Free energy of a mixed-spin Heisenberg cluster of six sites

Quantum spins a, d of size 3/2 and b, c, e, f of size 1/2 have H = ΣJ S·S′ = a·b + a·f + b·c + b·e + c·d + c·f + d·e + e·f. With ħ and Boltzmann's constant 1, bound F = −T ln Z at T = 1.

Bounds are rounded outwards (lower ones down, upper ones up), and the gaps between them come from the printed numbers.

There are 4² × 2⁴ = 256 states. With X = S(S + 1) = 15/4 and 3/4, the means mₙ of Hⁿ over them are m₁ = 0, m₂ = ΣJ²XX′/3 = (4×(3/4)×(15/4) + 4×(3/4)²)/3 = 9/2 and, with no triangles, m₃ = −ΣJ³XX′/6 = −(4×(3/4)×(15/4) + 4×(3/4)²)/6 = −9/4. Exact integer traces give the next ones as 1773/32, −675/8, 131841/128, −181419/64.

Adding angular momenta, b·(a + c + e) ≥ −7/4, f·(a + c + e) ≥ −7/4 and d·(c + e) ≥ −5/2, so H ≥ −6. Parallel spins give the ceiling 4.

Z/256 is the mean over the spectrum of φ(x) = exp(−x), whose derivatives alternate in sign. A Gauss, Radau or Lobatto rule replaces the spectrum by a few weighted nodes with the same first K moments. It fixes none, one or both of those two ends as nodes, and the others are the roots of an orthogonal polynomial. By Hermite's remainder it overestimates Z if it has a node at −6, and otherwise underestimates it.
K = 2: Radau gives (1/9) φ(−6) + (8/9) φ(3/4) ≈ 44.83 + 0.42, so F ≥ −9.358.
   Radau gives (32/41) φ(−9/8) + (9/41) φ(4) ≈ 2.4041 + 0.0040, so F ≤ −6.424.
K = 3: Lobatto gives (27/490) φ(−6) + 0.7936 φ(−9/26) + (171/1130) φ(4) ≈ 22.23 + 1.12 + 0.003, so F ≥ −8.696.
   Gauss, from the roots of 2x² + x − 9, gives 0.4415 φ((−1 − √73)/4) + 0.5585 φ((−1 + √73)/4) ≈ 4.799 + 0.085, so F ≤ −7.131.
K = 4: Radau, from the roots of 304x² − 332x − 1005, gives (121/3977) φ(−6) + 0.57615 φ(−1.352) + 0.39343 φ(2.444) ≈ 12.27 + 2.23 + 0.03, so F ≥ −8.222.
   Radau, from the roots of 432x² + 1184x − 855, gives 0.238621 φ(−3.33432) + 0.6605 φ(0.5936) + 0.1009 φ(4) ≈ 6.6955 + 0.3648 + 0.0018, so F ≤ −7.499.
K = 5: Lobatto, from the roots of 40496x² + 44872x − 103035, gives 0.018974 φ(−6) + 0.36450 φ(−2.2426) + 0.5356 φ(1.135) + 0.08089 φ(4) ≈ 7.655 + 3.433 + 0.172 + 0.001, so F ≥ −7.967.
   Gauss, from the roots of 1936x³ + 2648x² − 22513x − 7560, gives 0.136550 φ(−4.01926) + 0.61208 φ(−0.3263) + 0.25137 φ(2.978) ≈ 7.600 + 0.848 + 0.013, so F ≤ −7.680.
K = 6: Radau, from the roots of x³ − 0.9488174x² − 9.098660x + 3.753492, gives 0.01442134 φ(−6) + 0.2544321 φ(−2.791811) + 0.5599897 φ(0.4027959) + 0.1711569 φ(3.337832) ≈ 5.82 + 4.15 + 0.37 + 0.01, so F ≥ −7.883.
   Radau, from the roots of x³ + 4.4895x² − 3.0726x − 10.083, gives 0.06958 φ(−4.686) + 0.4428 φ(−1.372) + 0.4183 φ(1.568) + 0.06936 φ(4) ≈ 7.544 + 1.746 + 0.087 + 0.001, so F ≤ −7.783.

Twenty traces took 0.01 s. Gaps are relative to −T ln 256 − F, which is 2.28 at the last row's midpoint, and K = 11 is skipped.
K | F ≥ | F ≤ | gap
6 | −7.883 | −7.783 | 4.4%
7 | −7.841 | −7.811 | 1.3%
8 | −7.8292 | −7.8212 | 0.35%
9 | −7.8254 | −7.8235 | 0.083%
10 | −7.82439 | −7.82400 | 0.017%
12 | −7.824156 | −7.824142 | 0.00061%
13 | −7.8241482 | −7.8241459 | 0.00010%
For the lower bound at K = 6, the bond-by-bond floor −8 gives −8.057, and the floor −5.75 from a certified diagonalization gives −7.865.

The susceptibility has χT = tr M²e^(−H/T)/Z, with M = ΣSᶻ. The same rules bound that trace, on the spectrum weighted by M², and it is divided by the opposite bound on Z. The mean of M² over all states is ΣX/3 = 7/2, that of M²H is (2/9)ΣJXX′ = 3, and higher powers of H give 141/8, 513/16, 13223/64, 26787/64. With K = 12:
T | F ≥ | F ≤ | χT ≥ | χT ≤
4 | −22.763 | −22.762 | 2.808 | 2.809
2 | −12.272 | −12.271 | 2.231 | 2.232
1 | −7.825 | −7.824 | 1.411 | 1.412
1/2 | −6.388 | −6.384 | 0.74 | 0.77
1/4 | −5.99 | −5.92 | 0.29 | 0.62